Order of two Bloch levels at A in a tetragonal lattice with space group P4₂/mnm

A particle in the infinite continuum has H = −∇² + V, with

V = 0.8 C₁ − C₂
C₁ = cos x cos z + cos y cos z
C₂ = sin x sin y cos 3z

The coordinates are the phases bᵢ·r of the cell's reciprocal basis, so ∇² = ∂x² + ∂y² + 0.25∂z², with energies in units of ħ²b₁²/2m. Reciprocal vectors G = (h, j, l) have integer entries, and |G|² = h² + j² + 0.25l².

At Bloch vector k = (1/2, 1/2, 1/2), sector A is even under (x, y, z) → (y, x, z) and (x, y, −z), and odd under (−y, −x, z). Sector B is odd under (x + π, −y + π, z + π) and (y, x, −z). Bound their lowest levels, E_A and E_B, and Δ = E_B − E_A.

Bounds are rounded outwards (lower ones down, upper ones up), and each term in a sum's upper bound is rounded up. Percentages and bounds on Δ come from the printed numbers.

Term by term V ≥ −(0.8×2 + 1×1) = −2.6, and subdividing the cell proves V ≥ v = −1.65.

Sector A has symmetrized waves of kinetic energy 0.5625, 1.0625, 2.0625, …, of which nine are needed.

function | kinetic energy t | mean square
f₁ = sin(x/2 + y/2) cos(z/2) | 0.5625 | 1/4
f₂ = sin(x/2 + y/2) cos(5z/2) | 2.0625 | 1/4
f₃ = sin(3x/2 + y/2) cos(z/2) + sin(x/2 + 3y/2) cos(z/2) | 2.5625 | 1/2
f₄ = sin(3x/2 + y/2) cos(3z/2) + sin(x/2 + 3y/2) cos(3z/2) | 3.0625 | 1/2
f₅ = sin(x/2 + y/2) cos(7z/2) | 3.5625 | 1/4
f₆ = sin(3x/2 − y/2) cos(5z/2) − sin(x/2 − 3y/2) cos(5z/2) | 4.0625 | 1/2
f₇ = sin(3x/2 − y/2) cos(7z/2) − sin(x/2 − 3y/2) cos(7z/2) | 5.5625 | 1/2
f₈ = sin(3x/2 + 3y/2) cos(5z/2) | 6.0625 | 1/4
f₉ = sin(3x/2 + 3y/2) cos(7z/2) | 7.5625 | 1/4

C₁f₁ = (1/4) f₃ + (1/4) f₄
C₂f₁ = (1/8) f₂ + (1/8) f₅ + (1/8) f₆ + (1/8) f₇ − (1/8) f₈ − (1/8) f₉
Vf₁ = −0.125 f₂ + 0.2 f₃ + 0.2 f₄ − 0.125 f₅ − 0.125 f₆ − 0.125 f₇ + 0.125 f₈ + 0.125 f₉

So f₁ has energy θ = 0.5625, and squared couplings (after normalization) w₂ = 0.125² = 0.015625, w₃ = 0.2²×2 = 0.08, w₄ = 0.2²×2 = 0.08, w₅ = 0.125² = 0.015625, w₆ = 0.125²×2 = 0.03125, w₇ = 0.125²×2 = 0.03125, w₈ = 0.125² = 0.015625 and w₉ = 0.125² = 0.015625. W = V − v is nonnegative with mean 1.65 in f₁, so Cauchy–Schwarz gives W ≥ |Wf₁⟩⟨Wf₁|/⟨f₁, Wf₁⟩ (Aronszajn). This rank-one term lifts the lowest level of −∇² + v from −1.0875 to at least E, for any E between that and the next level, −0.5875, at which Σ w/(t + v − E) ≤ 1.65²/(E + 1.0875) − 1.65. At E = −0.59 the left side is 0.015625/1.0025 + 0.08/1.5025 + 0.08/2.0025 + 0.015625/2.5025 + 0.03125/3.0025 + 0.03125/4.5025 + 0.015625/5.0025 + 0.015625/6.5025 ≤ 0.016 + 0.054 + 0.040 + 0.007 + 0.011 + 0.007 + 0.004 + 0.003 = 0.142 and the right is at least 3.822, so E_A ≥ −0.59. V averages 0 in f₃, so f₁ + u f₃ has energy (0.5625 + 0.8 u + 5.125 u²)/(1 + 2 u²), and u = −0.098 gives E_A ≤ 0.53.

Sector B starts at t = 0.5625, 1.0625, 2.0625, …, of which nine are needed.

function | t | mean square
g₁ = sin(x/2 + y/2) sin(z/2) + sin(x/2 − y/2) cos(z/2) | 0.5625 | 1/2
g₂ = sin(x/2 + y/2) sin(5z/2) + sin(x/2 − y/2) cos(5z/2) | 2.0625 | 1/2
g₃ = sin(3x/2 + y/2) sin(z/2) − sin(3x/2 − y/2) cos(z/2) + sin(x/2 + 3y/2) sin(z/2) − sin(x/2 − 3y/2) cos(z/2) | 2.5625 | 1
g₄ = sin(3x/2 + y/2) sin(3z/2) + sin(3x/2 − y/2) cos(3z/2) + sin(x/2 + 3y/2) sin(3z/2) + sin(x/2 − 3y/2) cos(3z/2) | 3.0625 | 1
g₅ = sin(x/2 + y/2) sin(7z/2) − sin(x/2 − y/2) cos(7z/2) | 3.5625 | 1/2
g₆ = sin(3x/2 + y/2) cos(5z/2) + sin(3x/2 − y/2) sin(5z/2) − sin(x/2 + 3y/2) cos(5z/2) − sin(x/2 − 3y/2) sin(5z/2) | 4.0625 | 1
g₇ = sin(3x/2 + y/2) cos(7z/2) − sin(3x/2 − y/2) sin(7z/2) − sin(x/2 + 3y/2) cos(7z/2) + sin(x/2 − 3y/2) sin(7z/2) | 5.5625 | 1
g₈ = sin(3x/2 + 3y/2) sin(5z/2) + sin(3x/2 − 3y/2) cos(5z/2) | 6.0625 | 1/2
g₉ = sin(3x/2 + 3y/2) sin(7z/2) − sin(3x/2 − 3y/2) cos(7z/2) | 7.5625 | 1/2

C₁g₁ = −(1/4) g₃ + (1/4) g₄
C₂g₁ = −(1/8) g₂ + (1/8) g₅ − (1/8) g₆ − (1/8) g₇ + (1/8) g₈ − (1/8) g₉
Vg₁ = 0.125 g₂ − 0.2 g₃ + 0.2 g₄ − 0.125 g₅ + 0.125 g₆ + 0.125 g₇ − 0.125 g₈ + 0.125 g₉

Here θ = 0.5625, and w₂ = 0.125² = 0.015625, w₃ = 0.2²×2 = 0.08, w₄ = 0.2²×2 = 0.08, w₅ = 0.125² = 0.015625, w₆ = 0.125²×2 = 0.03125, w₇ = 0.125²×2 = 0.03125, w₈ = 0.125² = 0.015625 and w₉ = 0.125² = 0.015625. Now W has mean 1.65, and E = −0.59 lies between −1.0875 and −0.5875. The sum is 0.015625/1.0025 + 0.08/1.5025 + 0.08/2.0025 + 0.015625/2.5025 + 0.03125/3.0025 + 0.03125/4.5025 + 0.015625/5.0025 + 0.015625/6.5025 ≤ 0.016 + 0.054 + 0.040 + 0.007 + 0.011 + 0.007 + 0.004 + 0.003 = 0.142, against 1.65²/0.4975 − 1.65 ≥ 3.822, so E_B ≥ −0.59. V averages 0 in g₃, so g₁ + u g₃ has energy (0.5625 − 0.8 u + 5.125 u²)/(1 + 2 u²), and u = 0.098 gives E_B ≤ 0.53.

So far −1.12 ≤ Δ ≤ 1.12, which leaves the order open. Now let P project on a sector's n functions of least kinetic energy, listed above or not. Ritz's upper bound ignores the rest. Schur's lower bound keeps the couplings to them, but lowers V to −1.65 among them. Aronszajn's lowers W = V + 1.65 ≥ 0 to WP(PWP)⁻¹PW, and also bounds the second level, which Temple's inequality needs.

sector | n | Ritz (upper) | Schur | Aronszajn | Temple | (upper − best lower)/splitting | time
A | 1 | 0.57 | −0.59 | −0.59 | no bound | 6184% | 4 ms
A | 3 | 0.56 | 0.27 | 0.31 | −1.37 | 1333% | 15 ms
A | 7 | 0.470 | 0.418 | 0.421 | 0.080 | 261% | 5 ms
A | 16 | 0.4421 | 0.4374 | 0.4375 | 0.3742 | 25% | 5 ms
A | 37 | 0.43869 | 0.43845 | 0.43845 | 0.43256 | 1.3% | 7 ms
A | 84 | 0.4384823 | 0.4384799 | 0.4384799 | 0.4383760 | 0.013% | 18 ms
A | 185 | 0.43848012 | 0.43848011 | 0.43848011 | 0.43847988 | 5.3×10⁻⁵% | 65 ms
B | 1 | 0.57 | −0.59 | −0.59 | no bound | 6184% | 3 ms
B | 3 | 0.56 | 0.29 | 0.33 | −0.34 | 1226% | 4 ms
B | 7 | 0.485 | 0.439 | 0.441 | 0.269 | 235% | 7 ms
B | 16 | 0.4604 | 0.4562 | 0.4563 | 0.4230 | 22% | 10 ms
B | 37 | 0.45743 | 0.45720 | 0.45721 | 0.45398 | 1.2% | 11 ms
B | 84 | 0.4572395 | 0.4572367 | 0.4572367 | 0.4571631 | 0.015% | 23 ms
B | 185 | 0.45723701 | 0.45723700 | 0.45723700 | 0.45723687 | 5.3×10⁻⁵% | 86 ms

Hence 0.01875688 ≤ Δ ≤ 0.01875690, and A is lower. Among all the levels at this k (uncertified), E_A is shared by bands 3 and 4 and E_B is shared by bands 5 and 6.

First-order perturbation theory gives Δ = 0, missing the splitting. Second order gives 0.5625 − 0.015625/1.5 − 0.08/2 − 0.08/2.5 − 0.015625/3 − 0.03125/3.5 − 0.03125/5 − 0.015625/5.5 − 0.015625/7 ≈ 0.4546 for A, which is provably too high, by about 86% of |Δ|. For B it gives 0.5625 − 0.015625/1.5 − 0.08/2 − 0.08/2.5 − 0.015625/3 − 0.03125/3.5 − 0.03125/5 − 0.015625/5.5 − 0.015625/7 ≈ 0.4546, which is provably too low, by about 14% of |Δ|.

Against E_A ≈ 0.4385, at n = 7 the Ritz value, 0.4692, is 0.0307 too high and the Schur bound, 0.4181, is 0.0204 too low. The omitted part of the state has mean kinetic energy 4.5 and mean potential −0.2 (uncertified), where the bound assumes −1.65. Giving every omitted function the least of their kinetic energies, 3.5625, makes the Schur bound 0.3826, which multiplies its error by 2.7. Using the floor −2.6 instead makes the Schur bound 0.3751, which multiplies its error by 3.1.